TM gap above band 6 of a rectangular photonic crystal of round rods, with plane group pg

Light in the plane of an infinite crystal obeys −∇²E = (2πν)² εE, for the field perpendicular to the plane, where ν is 1 over the vacuum wavelength. The cell is spanned by perpendicular vectors of lengths 1 and 0.8. With centres in fractional coordinates, ε = 6 in discs of radius 0.08 centred at (0.3, 0.55) and (0.7, 0.05); ε = 6 in discs of radius 0.06 centred at (0.1, 0.9) and (0.9, 0.4); and ε = 1 elsewhere. Bound max ν₆(k) and min ν₇(k) over the Brillouin zone.

Bounds, including that on |k|, are rounded outwards (lower ones down, upper ones up). So are the percentages that bound gap/midgap, which come from the printed bounds on ν.

Wave vectors are listed in the reciprocal basis, so exp(2πi G·r) is periodic for integers G = (h, j), and |G|² = h² + 1.5625j². The discs fill f = 2×π×0.08²/0.8 ≈ 0.05027 and 2×π×0.06²/0.8 ≈ 0.02827 of the cell. So ε has mean 1.393 and Fourier coefficients 5 × Σ f F S, where F = 2J₁(x)/x at x = 2π|G| × radius, and S is the mean of exp(−2πi G·r) over the centres. These are the first few, with each entry calculated from unrounded values:

G | G² | x | F | S | coefficient
(1, 0) | 1 | 0.50, 0.38 | 0.969, 0.982 | −0.309, 0.809 | 0.037
(0, 1) | 1.5625 | 0.63, 0.47 | 0.951, 0.972 | 0, 0 | 0
(1, 1) | 2.5625 | 0.80, 0.60 | 0.921, 0.955 | 0.294 + 0.905i, 0.345 − 0.476i | 0.115 + 0.145i
(2, 0) | 4 | 1.01, 0.75 | 0.879, 0.931 | −0.809, 0.309 | −0.138
(2, 1) | 5.5625 | 1.19, 0.89 | 0.834, 0.904 | −0.182 − 0.559i, 0.559 − 0.769i | 0.033 − 0.216i
(0, 2) | 6.25 | 1.26, 0.94 | 0.815, 0.893 | 0.809 − 0.588i, 0.309 + 0.951i | 0.205 − 0.0004i
(1, 2) | 7.25 | 1.35, 1.02 | 0.788, 0.877 | −0.25 + 0.182i, 0.25 + 0.769i | −0.019 + 0.131i

Write [g] for a function's matrix in the kept plane waves. Ritz's method, with [ε], gives upper bounds. By Cauchy–Schwarz, multiplication by a positive g is at least the operator that is [1/g]⁻¹ on those waves and 0 on the rest. Apply that to g = c − ε, with a constant c > 6. The omitted waves then decouple and see ε = c. So replacing [ε] by c − [1/g]⁻¹ gives lower bounds, so long as each omitted wave has |k + G|² ≥ cν².

Symmetry and time reversal leave 1/4 of the zone, a quadrilateral with corners Γ = (0, 0), X = (1/2, 0), Y = (0, 1/2) and S = (1/2, 1/2). There |k| ≤ 0.801, so c = (least omitted |G| − 0.801)²/1.54², rounded down, serves up to ν = 1.54. Where a coarse search puts the edges:

waves | next G² | c | ν₆ at X | ν₇ at (3/8, 0) | time
15 | 6.25 | 1.21 | ≤ 1.286, no lower bound | ≤ 1.346, no lower bound | 3 ms
47 | 18.0625 | 5.01 | ≤ 1.274, no lower bound | ≤ 1.341, no lower bound | 5 ms
133 | 55.0625 | 18.4 | [1.2542, 1.2633] | [1.3267, 1.3346] | 50 ms
353 | 140.5625 | 51.5 | [1.2601, 1.2619] | [1.3317, 1.3331] | 1.0 s

With 353 waves, the symmetry points and corners have:

k | vacuum ν² | ν₆ | ν₇
Γ | 0, 1 (×2), 25/16 (×2), 41/16 (×4) | [1.170, 1.172] | [1.379, 1.382]
X | 1/4 (×2), 29/16 (×4), 9/4 (×2) | [1.260, 1.262] | [1.370, 1.373]
Y | 0.39 (×2), 1.39 (×4), 3.52 (×2) | [1.094, 1.096] | [1.445, 1.448]
S | 0.64 (×4), 2.64 (×4) | [1.198, 1.201] | [1.442, 1.445]

The quadratic form is convex in k. So on a triangle, the top Ritz value in the centre's six lowest states is greatest at a corner, and bounds ν₆ from above. Five triangles give ν₆ ≤ 1.3260:

corners | its ν there
Γ, Y, (1/4, 1/4) | 1.2965, 1.1695, 1.2176
Γ, (1/4, 0), (1/4, 1/4) | 1.1947, 1.2368, 1.2668
(1/4, 0), X, (1/4, 1/4) | 1.2589, 1.3116, 1.2473
(1/4, 1/4), Y, S | 1.2258, 1.1426, 1.2712
(1/4, 1/4), X, S | 1.2277, 1.3260, 1.2542

For ν₇, take the lower-bound form, replace it by its tangent in k at the centre, and add a large penalty, of rank six, on its own six lowest states there. The least eigenvalue is then at most ν₇², and concave in k, so it's least at a corner. Five triangles give ν₇ ≥ 1.2672:

corners | its ν there
Γ, (0, 1/4), (1/4, 1/4) | 1.3206, 1.3412, 1.3451
Γ, X, (1/4, 1/4) | 1.3209, 1.2672, 1.3349
(0, 1/4), Y, (1/4, 1/4) | 1.3521, 1.4154, 1.3633
(1/4, 1/4), Y, S | 1.3623, 1.3963, 1.3795
(1/4, 1/4), X, S | 1.3657, 1.2858, 1.3874

Now bisect the worst cell repeatedly, each half keeping its parent's bound if that is better.

triangles | max ν₆ ≤ | min ν₇ ≥ | gap/midgap ≥ | time
2 + 2 | 1.3571 | 1.1435 | not proved | 0.6 s
5 + 5 | 1.3260 | 1.2672 | not proved | 2.0 s
20 + 20 | 1.2668 | 1.3216 | 4.2% | 8.2 s
80 + 80 | 1.2621 | 1.3258 | 4.9% | 32 s

So 1.2621 < ν < 1.3258 has no TM mode. Conversely ν₆ ≥ 1.2601 at X and ν₇ ≤ 1.3275 at (5/16, 0), which encloses both edges and limits the ratio to 5.3%. Before rounding, the cutoff's uncertainty in those two levels makes up 91% of the enclosures' combined width. Those two Ritz states hold 19% and 14% of their electric energy where ε = 6.

TE modes fill this gap: band 6 runs from below 1.145 at Y to above 1.456 at S.

With 147 waves and other sizes:

radius | max ν₆ | min ν₇
0.065, 0.045 | [1.295, 1.307] | [1.353, 1.362]
0.075, 0.055 | [1.267, 1.280] | [1.330, 1.343]
0.085, 0.065 | [1.231, 1.246] | [1.298, 1.313]
0.095, 0.075 | [1.187, 1.205] | [1.254, 1.275]

Raising ε anywhere lowers every frequency, so 1.28 < ν < 1.298 stays free of TM modes even if each radius errs independently by up to 0.005.